The one-dimensional soft-Coulomb model of He₂

Four electrons on a continuous line repel by w(r) = 1/√(r² + 0.25), in atomic units. Fixed nuclei of charges 2 and 2 at x = −0.75 and 0.75 attract each with v(x) = −2/√((x + 0.75)² + 0.25) − 2/√((x − 0.75)² + 0.25). E is the lowest singlet, and E′ the lowest triplet. Nuclear repulsion is not included.

Bounds, including those on v, orbital energies and Onsager's cost, are rounded outwards (lower ones down, upper ones up). Gaps and the percentage recovered come from the printed numbers.

Cutting the line at ±21 with Neumann conditions can only lower E, and v ≥ −0.191 outside. With one, two, three or four electrons out there, their repulsion dropped and the rest bounded as below, the energy is at least −9.480 − 0.191 = −9.671, −7.735 − 2 × 0.191 = −8.117, −4.434 − 3 × 0.191 = −5.007 or −4 × 0.191 = −0.764. So a lower bound for |x| < 21 holds on the whole line, up to −9.671.

At the nuclei, v(0.75) = −2/√2.5 − 4 = −5.265. Inside the cuts, orbitals 1 to 6 have energies of at least −4.434, −3.422, −1.984, −1.326, −0.912, −0.671. Dropping w gives E ≥ −2 × 4.434 − 2 × 3.422 = −15.712.

Onsager: w is positive definite, so the four electrons with countercharges 1.4 and 1.4 at −0.75 and 0.75 have energy ≥ 0, self-terms included. In place of their repulsion, v becomes −0.6/√((x + 0.75)² + 0.25) − 0.6/√((x − 0.75)² + 0.25), at a cost of ½(4 + 1.4² + 1.4²)w(0) + 1.96w(1.5) ≤ 9.160. The new levels inside the cuts give E ≥ −2 × 1.191 − 2 × 0.608 − 9.160 = −12.758, recovering 55% of w's effect (about 5.42).

A preliminary trial state gives E ≤ −10.27. Bazley's inequality w ≥ P[P(w + c)⁻¹P]⁻¹P − c holds for any projection P and shift c > 0. If P keeps the orbital products with energy under the cutoff −10.27 + 6c, all others stay at or above −10.27, and a finite matrix gives the bound. Projected singly, the pairs in the orbitals (1,1,2,2), even or odd under exchange, would trade means for harmonic means:
pair | number | ⟨w⟩ | 1/⟨1/(w + 0.02)⟩ − 0.02
(1,1) even | 1 | 1.228 | 1.014
(1,2) odd | 3 | 1.040 − 0.317 ≈ 0.723 | 0.633
(1,2) even | 1 | 1.040 + 0.317 ≈ 1.357 | 1.159
(2,2) even | 1 | 1.021 | 0.729
First order is about −15.712 + 1.228 + 3 × 0.723 + 1.357 + 1.021 ≈ −9.937. The cutoff −10.15 keeps 111 singlets and gives −10.428. The best trial state's main configurations in the first eight orbitals have these uncertified weights.
orbitals | energy | in that matrix's lowest state | in the best trial state
(1,1,2,2) | −2 × 4.434 − 2 × 3.422 = −15.712 | 0.8433 | 0.8183
(1,1,2,4) | −2 × 4.434 − 3.422 − 1.326 = −13.616 | 0.0997 | 0.1167
(1,2,2,3) | −4.434 − 2 × 3.422 − 1.984 = −13.262 | 0.0502 | 0.0527
(1,1,3,3) | −2 × 4.434 − 2 × 1.984 = −12.836 | 0.0047 | 0.0065
(1,2,3,4) | −4.434 − 3.422 − 1.984 − 1.326 = −11.166 | 0.0006 | 0.0011
(1,1,2,6) | −2 × 4.434 − 3.422 − 0.671 = −12.961 | 0.0007 | 0.0008
(1,1,4,4) | −2 × 4.434 − 2 × 1.326 = −11.520 | 0.0002 | 0.0006
all others | – | 0.0006 | 0.0033

Rayleigh–Ritz with walls at ±21 gives upper bounds, and gaps are relative to w's effect, 5.42.
c | cutoff | Neumann states | lower | upper | gap | time
0.02 | −10.15 | 111 | −10.43 | −10.27 | 3.0% | 0.14 s
0.2 | −9.07 | 303 | −10.374 | −10.284 | 1.7% | 0.25 s
0.5 | −7.27 | 1206 | −10.335 | −10.292 | 0.79% | 1.2 s
At the fixed cutoff −9.07, c = 0.01 gives −10.396, c = 0.1 gives −10.384, c = 0.2 gives −10.374 and c = 0.22 gives only the omitted states' −9.07 − 6 × 0.22 = −10.39. Altogether −10.335 ≤ E ≤ −10.292.

The same method encloses the other state.
state | bound without w (inside the cuts) | main orbitals and weight | lower | upper | minus E
lowest triplet | −14.274 | (1,1,2,5), 46% | −9.725 | −9.669 | [0.567, 0.666]

Moving the two nuclei gives:
distance | nuclear repulsion | that plus E | E′ − E
0.5 | 4w(0.5) = 5.6569 | [−5.992, −5.912] | [0.135, 0.313]
1 | 4w(1) = 3.5777 | [−7.362, −7.288] | [0.317, 0.479]
1.5 | 4w(1.5) = 2.5298 | [−7.806, −7.762] | [0.567, 0.666]
2 | 4w(2) = 1.9403 | [−8.002, −7.937] | [0.729, 0.862]
3 | 4w(3) = 1.3152 | [−8.110, −8.044] | [0.864, 1.011]
The total falls at each step outwards.